A one-dimensional cluster ABCD with contact forces

The real line holds one particle A of mass 4, one particle B of mass 1, one particle C of mass 4 and one particle D of mass 1. H = Σpᵢ²/2mᵢ + Σgᵢⱼδ(xᵢ − xⱼ) over six pairs (ħ = 1), where g(AB) = 2, g(AC) = −2, g(AD) = −2, g(BC) = −4, g(BD) = 1 and g(CD) = 0. Is ABCD stable, and where is the bottom E of its spectrum?

Decimal bounds, including those on the margin of stability, are rounded outwards (lower ones down, upper ones up). Percentages come from the printed bounds.

A pair of reduced mass μ has the cusp exp(−κ|x|), with κ = −μg: κ(AB) = −2 × 4/5 = −8/5, κ(AC) = 2 × 2 = 4, κ(AD) = 2 × 4/5 = 8/5, κ(BC) = 4 × 4/5 = 16/5, κ(BD) = −1 × 1/2 = −1/2 and κ(CD) = 0 × 4/5 = 0. So AC is bound at −½ × 4 × 2 = −4, AD is bound at −½ × 8/5 × 2 = −8/5 and BC is bound at −½ × 16/5 × 4 = −32/5.

Hall–Post: the internal kinetic energy is the sum of the pairs' relative ones with weights (mᵢ + mⱼ)/10, and each weight divides that pair's energy. Dropping the AB and BD repulsion leaves E ≥ −4/(4/5) − (8/5)/(1/2) − (32/5)/(1/2) = −21.

Barta: E is at least the least Hψ/ψ of any positive ψ. The product ψ of the six cusps cancels every δ, and decays in each gap at the rate a = Σκ of the pairs spanning it. With vᵢ = −∂ᵢ ln ψ/mᵢ, the twelve orderings up to reflection have
ordering | a | v | Hψ/ψ = −Σ½mv² | probability, rounded to sum to 1
ABCD | 4, 83/10, 11/10 | −1, −43/10, 9/5, 11/10 | −1833/100 | 0.0272
ABDC | 4, 83/10, 36/5 | −1, −43/10, 11/10, 9/5 | −1833/100 | 0.0042
ACBD | 4, 16/5, 11/10 | −1, 1/5, 21/10, 11/10 | −489/100 | 0.0706
ACDB | 4, 16/5, 11/10 | −1, 1/5, 21/10, 11/10 | −489/100 | 0.0706
ADBC | 4, 19/10, 36/5 | −1, 21/10, −53/10, 9/5 | −2473/100 | 0.0181
ADCB | 4, 19/10, 11/10 | −1, 21/10, 1/5, 11/10 | −489/100 | 0.1188
BACD | 11/10, 83/10, 11/10 | −11/10, −9/5, 9/5, 11/10 | −1417/100 | 0.0989
BADC | 11/10, 83/10, 36/5 | −11/10, −9/5, 11/10, 9/5 | −1417/100 | 0.0151
BCAD | 11/10, 19/10, 11/10 | −11/10, −1/5, 1/5, 11/10 | −137/100 | 0.4321
BDAC | 11/10, 16/5, 36/5 | −11/10, −21/10, −1, 9/5 | −1129/100 | 0.0392
CABD | 36/5, 16/5, 11/10 | −9/5, 1, 21/10, 11/10 | −1129/100 | 0.0392
CBAD | 36/5, 19/10, 11/10 | −9/5, 53/10, 1/5, 11/10 | −2121/100 | 0.0660
The least value, in ADBC, proves E ≥ −2473/100 = −24.7300. The probabilities go as 1/Πa, and averaging with their unrounded values gives E ≤ −6.7879.

The v need not be a gradient. Squaring ∂ᵢ + mᵢvᵢ proves E ≥ −max Σ½mv² whenever the separation speeds of two neighbours, before and after their exchange, add up to at least −2g: −4 for AB, 4 for AC, 4 for AD, 8 for BC, −2 for BD and 0 for CD. The optimum rounds to this, with v reversed and negated in mirror images.
ordering | v | Σ½mv²
ABCD | −0.44, −3.44, 1.27, 0.1 | 9.5348
ABDC | −0.63, −3.15, 0.2, 1.37 | 9.52885
ACBD | −1.18, −0.07, 3.22, 1.76 | 9.5276
ACDB | −1.41, 0.25, 2.58, 2.04 | 9.5102
ADBC | −0.52, 2.02, −3.33, 0.84 | 9.53665
ADCB | −0.89, 1.9, −0.43, 3.4 | 9.539
BACD | −0.53, −1.53, 1.49, 0.71 | 9.5145
BADC | −0.12, −1.6, 0.67, 1.45 | 9.55665
BCAD | −3.63, −0.28, 0.7, 1.91 | 9.5493
BDAC | −0.75, −2.49, −0.76, 1.58 | 9.5293
CABD | −1.68, 1.21, 1.09, 0.83 | 9.5115
CBAD | −1, 3.65, −0.23, 1.23 | 9.5235
In BCAD, for instance, BC has 3.35 + 4.65 = 8 with CBAD, CA has 0.98 + 3.02 = 4 with BACD and AD has 1.21 + 2.79 = 4 with BCDA. Hence E ≥ −9.55665.

For an upper bound, let the rate in a gap depend freely on the two groups that it separates: a = 4.1 for A–BCD, 2.4 for B–ACD, 6.3 for C–ABD, 1.4 for D–ABC, 7.5 for AB–CD, 3.9 for AC–BD and 2.6 for AD–BC.
ordering | probability, rounded to sum to 1 | v | Σ½mv² | contacts Σga
ABCD | 0.0573 | −1.025, −3.4, 1.525, 1.4 | 13.51 | 8.2 − 30 = −21.8
ABDC | 0.0127 | −1.025, −3.4, 1.2, 1.575 | 13.56 | 8.2 + 7.5 = 15.7
ACBD | 0.1101 | −1.025, 0.05, 2.5, 1.4 | 6.211 | −8.2 − 15.6 + 1.4 = −22.4
ACDB | 0.0642 | −1.025, 0.05, 1.5, 2.4 | 6.111 | −8.2 + 2.4 = −5.8
ADBC | 0.0367 | −1.025, 1.5, −3.7, 1.575 | 15.03 | −8.2 + 2.6 − 25.2 = −30.8
ADCB | 0.0963 | −1.025, 1.5, 0.05, 2.4 | 6.111 | −8.2 − 9.6 = −17.8
BACD | 0.0978 | −2.4, −1.275, 1.525, 1.4 | 11.76 | 4.8 − 15 = −10.2
BADC | 0.0217 | −2.4, −1.275, 1.2, 1.575 | 11.81 | 4.8 − 15 = −10.2
BCAD | 0.2822 | −2.4, −0.05, 0.3, 1.4 | 4.045 | −9.6 − 5.2 − 2.8 = −17.6
BDAC | 0.0418 | −2.4, −1.5, −0.6, 1.575 | 9.686 | 2.4 − 7.8 − 12.6 = −18
CABD | 0.0717 | −1.575, 0.6, 2.5, 1.4 | 9.786 | −12.6 + 7.8 + 1.4 = −3.4
CBAD | 0.1075 | −1.575, 3.7, 0.3, 1.4 | 12.97 | −25.2 + 5.2 − 2.8 = −22.8
The unrounded entries give E ≤ −8.1530, and sums of 3, 8 and 24 such functions give −8.2795, −8.4756 and −8.5500 (1.1 s).

Against E ≤ −8.5500, relative gaps are 146% for Hall–Post, 189% for Barta and 11% for the unrounded v, whose bound is −9.5314 (30 ms). Dropping the AB repulsion lowers that to −11.562. Dropping the BD repulsion lowers that to −9.971. Uncertified, the optimum's multipliers (and the trial state) give probability 0.211 (0.248) to BCAD, 0.191 (0.124) to CBAD and 0.149 (0.105) to BACD, the trial state's three likeliest orderings, while ⟨δ⟩ is 0.29 (0.91) for AB, 2.89 (2.83) for AC, 1.51 (1.45) for AD, 2.77 (2.74) for BC, 0.23 (0.57) for BD and 0.60 (0.84) for CD.

The same bound on the fragments gives thresholds of at least −8.4361 for D + ABC, −8 for AD + BC, at least −6.4001 for A + BCD, at least −5.7215 for B + ACD, −4 for AC + BD, at least −1.6001 for C + ABD and 0 for AB + CD. So ABCD is stable, by at least 0.1139, or about 1.3% of |E|.